Weighted clusters for the transverse-field Ising ferromagnet on a modulated dice lattice, J = (−1, −0.3, −1), h = 2

Spins 1/2 with Pauli matrices X, Y, Z sit on an infinite dice lattice with a periodic pattern of couplings. Its 2D cell has six sites (A1, A2, B1 to B4), and B3(0,1) is B3 shifted by (0,1) cells. Each cell's twelve bonds form three symmetry classes:
class 1, J₁ = −1: A1–B2, A1–B4, A2–B1, A2–B3(0,1) (making three-site paths)
class 2, J₂ = −0.3: A1–B2(1,0), A1–B4(1,0), A2–B1(−1,0), A2–B3(−1,1) (making three-site paths)
class 3, J₃ = −1: A1–B1, A1–B3, A2–B2, A2–B4(0,1) (making three-site paths)
H = Σ J ZᵢZⱼ − h Σ Xᵢ counts each bond once, with h = 2. Bound the ground-state energy per site, e.

Bounds are rounded outwards (lower ones down, upper ones up). Unless stated otherwise, gaps and percentages come from the printed numbers.

Let z₁, z₂, z₃ be the means of ⟨ZZ⟩ over each class and x(A), x(B) those of ⟨X⟩ over each letter's sites. Then e = −(2/3)z₁ − 0.2 z₂ − (2/3)z₃ − (2/3)x(A) − (4/3)x(B). A site's X term anticommutes with its half of its bonds, of norm 2.3 at an A site and 1.15 at a B site. Their squares add, so e ≥ −(1/3)√(2² + 2.3²) − (2/3)√(2² + 1.15²) ≥ −2.5541.

Any state bounds e from above. These repeat a unit along the given cell vectors, perhaps with commuting or disjoint gates on top, so that interval arithmetic can evaluate them on the infinite lattice.
optimized unit | repeated by | e ≤
six unentangled spins | (1,0) (0,1) | −2.2157
six spins with 12 commuting gates exp(−iθSᶻSᶻ), one a bond, in local axes | (1,0) (0,1) | −2.2378
one 12-site cluster | (1,0) (0,2) | −2.2362
one 12-site cluster joined by one 4-site gate | (1,0) (0,2) | −2.2403

For Anderson's cluster bound, spread one cell's total couplings, −4 for z₁, −1.2 for z₂, −4 for z₃, −4 for x(A) and −8 for x(B), over the matching terms in a cluster, to make an operator W. Averaged over its symmetry copies, ⟨W⟩ = 6e in the ground state, so e ≥ λ/6 for its lowest eigenvalue λ. The weights can be tuned, and other terms added with weights that cancel over equivalent places, since neither changes that average. These are four of 34 clusters tried with tuned weights, each the best trade-off of bound and simplicity in its size range, except III, picked as a weaker contrast:
I, a square with two of its ten neighbours: A1, B1, A2, B2, A1(−1,0), A2(1,0)
II, A1 with four of its six neighbours and three further sites: A1, B2, B4, A1(−1,0), B1, B3, A2, A2(0,−1)
III, a square with four of its ten neighbours: A1, B2, A1(−1,0), B4, B1(−1,0), B3(−1,0), B1, B3
IV, A1 with its six neighbours and four further sites: A1, B2, B4, A1(−1,0), B2(1,0), B4(1,0), A1(1,0), B1, B3, A2, A2(0,−1)

The table has certified lower bounds on e, with the number of free weights in brackets. The gap is from a row's best bound to the best trial state's energy, relative to that energy's magnitude, 2.2403.
cluster | sites | bonds by class | equal weights | tuned weights | added pair terms | added three-site terms | gap | seconds
I | 6 | 2+2+2 | −2.3670 | −2.3002 (1) | none free | none free | 2.7% | 0.2
II | 8 | 4+2+4 | −2.3088 | −2.2749 (5) | −2.2741 (9) | −2.2741 (23) | 1.5% | 0.4
III | 8 | 2+2+4 | −2.3654 | −2.3030 (4) | −2.3009 (9) | −2.3007 (14) | 2.7% | 0.4
IV | 11 | 6+4+4 | −2.3412 | −2.2618 (9) | −2.2593 (26) | not run | 0.85% | 2
On IV, tuned weights close 79% of the gap from −2.3412 and added pair terms 2.5%.

Number the sites of IV from 1 to 11. Each row's terms share its weight evenly.
for | terms | equal weight | mean in a ground state of that W | tuned weight
z₁ | 1–2, 1–3 | −4/3 | 0.602 | −3
z₁ | 5–7, 6–7 | −4/3 | 0.346 | −0.1
z₁ | 8–10, 9–11 | −4/3 | 0.547 | −0.9
z₂ | 1–5, 1–6 | −0.6 | 0.273 | −0.8
z₂ | 2–4, 3–4 | −0.6 | 0.324 | −0.4
z₃ | 1–8, 1–9 | −2 | 0.631 | −2.8
z₃ | 2–10, 3–11 | −2 | 0.599 | −1.2
x(A) | 1 | −0.8 | 0.475 | −3.2
x(A) | 4 | −0.8 | 0.910 | −0.1
x(A) | 7 | −0.8 | 0.875 | 0
x(A) | 10, 11 | −1.6 | 0.686 | −0.7
x(B) | 2, 3 | −8/3 | 0.722 | −4.2
x(B) | 5, 6 | −8/3 | 0.917 | −0.7
x(B) | 8, 9 | −8/3 | 0.735 | −3.1
Equal weights let x(A) be 0.475 on site 1 but 0.910 on the equivalent site 4. Tuning gives these two terms the weights −3.2 and −0.10, and both means become 0.675 in a mixture of the tuned W's lowest states. With these rounded weights, interval Cholesky factorization proves W ≥ −13.5721, so e ≥ −2.2621. The table's −2.2618 comes from a separate certificate, with the weights tuned to seven decimals.

That optimum still tells apart operators that the lattice makes equivalent. Added terms equalize the sets (a) and (b) in turn, each the best of up to four tried, using two of the 17 further free weights.
set | added terms | mean just before its turn | weight
(a) | Z₅Z₁₀, Z₆Z₁₁ | 0.451 | 0.6
(a) | Z₇Z₈, Z₇Z₉ | 0.396 | −0.6
(b) | Y₅Y₁₀, Y₆Y₁₁ | −0.002 | 0.3
(b) | Y₇Y₈, Y₇Y₉ | −0.035 | −0.3
The 14 earlier weights are now −2.9, −0.1, −1, −0.9, −0.3, −3, −1, −3.2, −0.1, −0.3, −0.4, −3.7, −0.2, −4.1. With this rounding, W ≥ −13.5616, so e ≥ −2.2603, a gain of 0.0018. With unrounded weights, the two steps bring 45% and 55% of the gain. The table's −2.2593 comes from a separate certificate, with all 26 free weights tuned to seven decimals.

The best lower bound is the table's entry for IV with added pair terms, whose certificate isn't printed. So −2.2593 ≤ e ≤ −2.2403, which is 0.0246 to 0.0436 below the unentangled state's −2.2157. Quantum Monte Carlo on 960 sites at temperature 1/10 gives an uncertified −2.2427 ± 0.0006, 87% of the way from the lower bound to the upper.
uncertified mean | optimum of cluster IV | best trial state | difference × coefficient in e
z₁ | 0.4938 | 0.5466 | −0.0352
z₂ | 0.4437 | 0.4839 | −0.0080
z₃ | 0.4955 | 0.5466 | −0.0341
x(A) | 0.6719 | 0.6051 | 0.0445
x(B) | 0.7973 | 0.7585 | 0.0517
The last column adds up to 0.0189, which differs from cluster IV's gap of 0.0190 owing to rounding.

Retuning cluster IV, without added terms, at other values of h gives these bounds, beside some of its uncertified means:
h | e ≥ | x(A) | x(B)
0.5 | −1.5785 | 0.11 | 0.21
1 | −1.7128 | 0.24 | 0.41
1.5 | −1.9364 | 0.42 | 0.60
2.5 | −2.6784 | 0.84 | 0.91
3 | −3.1369 | 0.91 | 0.95
4 | −4.0956 | 0.96 | 0.98
Used as a trial state at another h, the original ground state has energy e + (−(1/3)x(A) − (2/3)x(B))(h − 2), which can't be below that row's bound. Since e ≤ −2.2403, h = 2.5 gives (1/3)x(A) + (2/3)x(B) ≤ (−2.6784 + 2.2403)/(−0.5) ≤ 0.877 and h = 1.5 gives (1/3)x(A) + (2/3)x(B) ≥ (−1.9364 + 2.2403)/0.5 ≥ 0.607.